Closed-form bounds for a C₁₃H₁₃ radical with one hexagon in the Hubbard model

The molecule is C₁₃H₁₃, with the SMILES [CH2]C=C(C=C)c1cccc(C=C)c1. Its 13 carbons, numbered in that order, have one π orbital each, and the 13 bonds are 1–2–3–4–5, 6–7–…–12, 3–6, 6–13 and 10–13. The Hamiltonian is H = −t Σ hᵢⱼ + U Σ nᵢ↑nᵢ↓, where hᵢⱼ = Σσ (c†ᵢσ cⱼσ + h.c.) hops along a bond. Here t = 1 and U = 3, so energies are in units of t.

We bracket E₀, the lowest energy of this finite lattice model with 13 π electrons, from the bond graph and its spectrum. Working figures are rounded, while bounds come from interval arithmetic.

Bounds are rounded outwards (lower ones down, upper ones up), and working figures to the nearest. Gaps and percentages come from the printed bounds, and a percentage after “at least” is rounded down.

The graph is bipartite, with the seven atoms 1, 3, 5, 7, 9, 11 and 13 on one sublattice and six on the other, so by Lieb's theorem the ground state has spin 1/2. Its adjacency matrix A has one zero eigenvalue, and the others are ±x, where y = x² solves y⁶ − 13y⁵ + 62y⁴ − 138y³ + 152y² − 79y + 15 = 0. So x = 2.28644, 1.86113, 1.36526, 1 (twice) and 0.66664. Dropping the repulsion gives E₀ ≥ −2Σx ≥ −16.359.

Langer and Mattis's bound splits H − 9.75 by spin, into two copies of Tσ + 0.75Σsᵢ(nᵢσ − ½), where Tσ is one spin's hopping and sᵢ = 2nᵢ,−σ − 1 = ±1 is conserved. With s the diagonal matrix of those signs, each is at least −½tr√(A² + 0.5625 − 0.75(As + sA)). Changing sign on one sublattice reverses only the last term, so by concavity it can be dropped:
E₀ ≥ 9.75 − tr√(A² + 0.5625) ≈ 9.75 − 2(2.4063 + 2.0066 + 1.5577 + 2×1.2500 + 1.0034) − 0.75 = −9.9480, and the certified bound is E₀ ≥ −9.949.

Counting closed walks avoids the eigenvalues. From tr A² = 26, Jensen's inequality gives E₀ ≥ 9.75 − 13√(2 + 0.5625) ≥ −11.061. The graph has 13 bonds, 16 two-bond paths, 20 three-bond paths, three three-armed stars and one 6-cycle, so tr A⁴ = 2×13 + 4×16 = 90 and tr A⁶ = 2×13 + 12×16 + 6×20 + 12×3 + 12×1 = 386. The Gauss rule with these moments of y = x² has nodes at the roots of 247y² − 1339y + 968, 0.859 and 4.562, with weights 8.994 and 4.006. It can only overestimate √(y + 0.5625), whose fourth derivative is negative, so E₀ ≥ −10.042, which recovers 92% of the 1.112 that Jensen lost.

For upper bounds, let the two spins fill the negative levels of −A with opposite staggered potentials ±Δ. At Δ = 0.9, with ω = √(x² + Δ²), each eigenvalue ±x contributes −x²/ω to the hopping energy and Δ/ω to the total staggered moment.

x | eigenvalues | ω | x²/ω | Δ/ω
2.28644 | 2 | 2.457 | 2.128 | 0.366
1.86113 | 2 | 2.067 | 1.676 | 0.435
1.36526 | 2 | 1.635 | 1.140 | 0.550
1.00000 | 4 | 1.345 | 0.743 | 0.669
0.66664 | 2 | 1.120 | 0.397 | 0.804
0.00000 | 1 | 0.900 | 0.000 | 1.000

The hopping energy is −13.654, and the moment per atom is m = 0.6143. Each atom's double occupancy is (1 − mᵢ²)/4, and uneven moments only lower the total, so this spin-density wave's repulsion is at most 9.75(1 − m²) ≈ 6.071, and E₀ ≤ −7.582. A self-consistent unrestricted determinant reaches −7.647, with |n↑ − n↓| = 0.77 (1, 5, 12), 0.62 (11, 13), 0.61 (2, 4), 0.60 (7, 9), 0.57 (8), 0.54 (3) and 0.48 (6, 10) on the atoms in brackets.

A product of singlets puts the six-electron ground state on the hexagon {6, 7, 8, 9, 10, 13} (at most −4.4333) and the two-electron one on 2–3, 4–5 and 11–12 (1.5 − √6.25 = −1.0000 each), and leaves one electron on atom 1. The other four bonds average to zero, so E₀ ≤ −7.433.

With the unrestricted determinant, −9.949 ≤ E₀ ≤ −7.647, a gap of 30% of that state's binding energy from separate atoms. A matrix-product state of bond dimension 200 reaches −9.024, so at least 59% of that gap is on the upper side. The ground state is also a trial state at any other U′, with energy E₀ + (U′ − 3)D, where D = Σ⟨nᵢ↑nᵢ↓⟩. Langer and Mattis's bound is −13.679 at U′ = 1 and −6.801 at U′ = 6, so (−6.801 + 9.024)/3 ≤ D ≤ (−9.024 + 13.679)/2. The mean double occupancy D/13 therefore lies between 0.057 and 0.180.